Temple's bound with a proved gap for a 10-site piece of the triangular lattice in the Hubbard model

The sites, with one orbital each, lie on a triangular grid:

 1   2   3   4
   5   6       7
 8   9  10

The 15 nearest-neighbour bonds are 1–2–3–4, 5–6, 8–9–10, 1–5, 2–5, 2–6, 3–6, 4–7, 5–8, 5–9, 6–9 and 6–10. The Hamiltonian is H = −Σ tᵢⱼhᵢⱼ + U Σ nᵢ↑nᵢ↓, where hᵢⱼ = Σσ (c†ᵢσ cⱼσ + h.c.) hops along a bond. The hopping tᵢⱼ is 1.5 on 1–2, and 1 on the other bonds, with U = 0.5.

With nine electrons and total spin 1/2, this finite lattice model has 27,720 multiplets, with energies E₀ ≤ E₁ ≤ …. We bound E₀ from both sides, using only products of the Hamiltonian with vectors.

Bounds are rounded outwards: lower ones (including Temple's ρ) down, and upper ones (the mean energies) up. Differences and percentages come from the printed numbers.

Temple's inequality says that a state with mean energy m and variance σ² gives E₀ ≥ m − σ²/(ρ − m), provided that m < ρ ≤ E₁. It follows from ⟨(H − E₀)(H − ρ)⟩ ≥ 0. A Ritz value for E₁ is an upper bound, so it can't serve as ρ. But the repulsion is positive, so no level Eⱼ falls as U grows, and at U = 0 all are known. The one-electron levels are −3.7738, −1.7113, −1.3887, −0.7672, −0.0057, 0.8178, 1.2133, 1.5502, 1.9822 and 2.0832. Listing their occupations from the lowest up, the free doublets begin:

level | occupations | energy
E₀ | 22221 | −15.2877
E₁ | 22212 | −14.5262
E₂ | 222201 | −14.4642
E₃ | 2222001 | −14.0687
E₄ | 22122 | −13.9047
E₅ | 22220001 | −13.7318

The free E₁ gives ρ = −14.527, but at U = 0.5 the best trial state has m = −14.3267344, which is above it. So start from E₅ ≥ −13.732 and raise U in steps, with the start and the steps planned from the numerical low spectrum up to the final U. Eⱼ ≥ x means that at most j levels lie below x, so finding i of them in a window under x leaves at most j − i below the window, there and at all larger U. Residuals verify each value to 10⁻⁴ (0.6 s in all, without the planning).

U | known | eigenvalues found below that | conclusion
0.05 | E₅ ≥ −13.732 | −13.80194 | E₄ ≥ −13.803
0.1 | E₄ ≥ −13.803 | −13.8675 | E₃ ≥ −13.868
0.25 | E₃ ≥ −13.868 | −13.9657, −14.0281 | E₁ ≥ −14.029

So ρ = −14.029 is valid at U = 0.5, whereas such a chain from E₃ or E₄ is estimated to end near −14.22 or −14.13. The trial states are Lanczos vectors grown from the free ground doublet, which has Σ⟨nᵢ↑nᵢ↓⟩ = 0.2032 + 0.1792 + 0.2309 + 0.2503 + 0.1374 + 0.1615 + 0.2365 + 0.2396 + 0.1565 + 0.1998 = 1.9949, and so m ≈ −15.2877 + 0.5×1.9949. The tridiagonal matrix begins with −14.29, −7.91, −6.74, −5.63, −3.24 on its diagonal and 0.44, 2.52, 3.11, 4.18 beside it. Lehmann's bound is Temple's for the vector of the same Krylov space that makes it highest. Widths are shares of the 0.0367 that m gains in all.

Lanczos steps | m ≥ E₀ | σ² | ρ − m | Temple | width | Lehmann | width
0 | −14.290 | 0.196 | 0.261 | −15.05 | 2071% | −15.05 | 2071%
1 | −14.3208 | 0.0301 | 0.2918 | −14.43 | 298% | −14.410 | 243%
2 | −14.325 | 0.00667 | 0.296 | −14.348 | 63% | −14.344 | 52%
3 | −14.32628 | 0.00222 | 0.29728 | −14.3338 | 20% | −14.3315 | 14%
4 | −14.3265 | 0.000846 | 0.2975 | −14.3294 | 7.9% | −14.3284 | 5.2%
6 | −14.32670 | 0.000187 | 0.29770 | −14.32733 | 1.7% | −14.32703 | 0.90%
8 | −14.326728 | 0.000037 | 0.297728 | −14.32686 | 0.36% | −14.326793 | 0.18%
10 | −14.3267344 | 0.000011 | 0.2977344 | −14.326772 | 0.10% | −14.326752 | 0.048%

Taking E₀ ≈ −14.3267344, after one step the upper bound is off by 0.0059 and Temple's by 0.10. The inequality allows the admixed states to sit at ρ, 0.298 above E₀, while their typical excitation energy σ²/(m − E₀) is 0.0301/0.0059 ≈ 5.1. The numerical E₁ ≈ −13.558 in place of ρ would narrow Temple's last bracket by a factor of 2.58. Temple's last bound is −14.326772, and Lehmann's best gives −14.326752 ≤ E₀ ≤ −14.3267344. This doublet is nondegenerate, with the next at least 0.2977344 higher.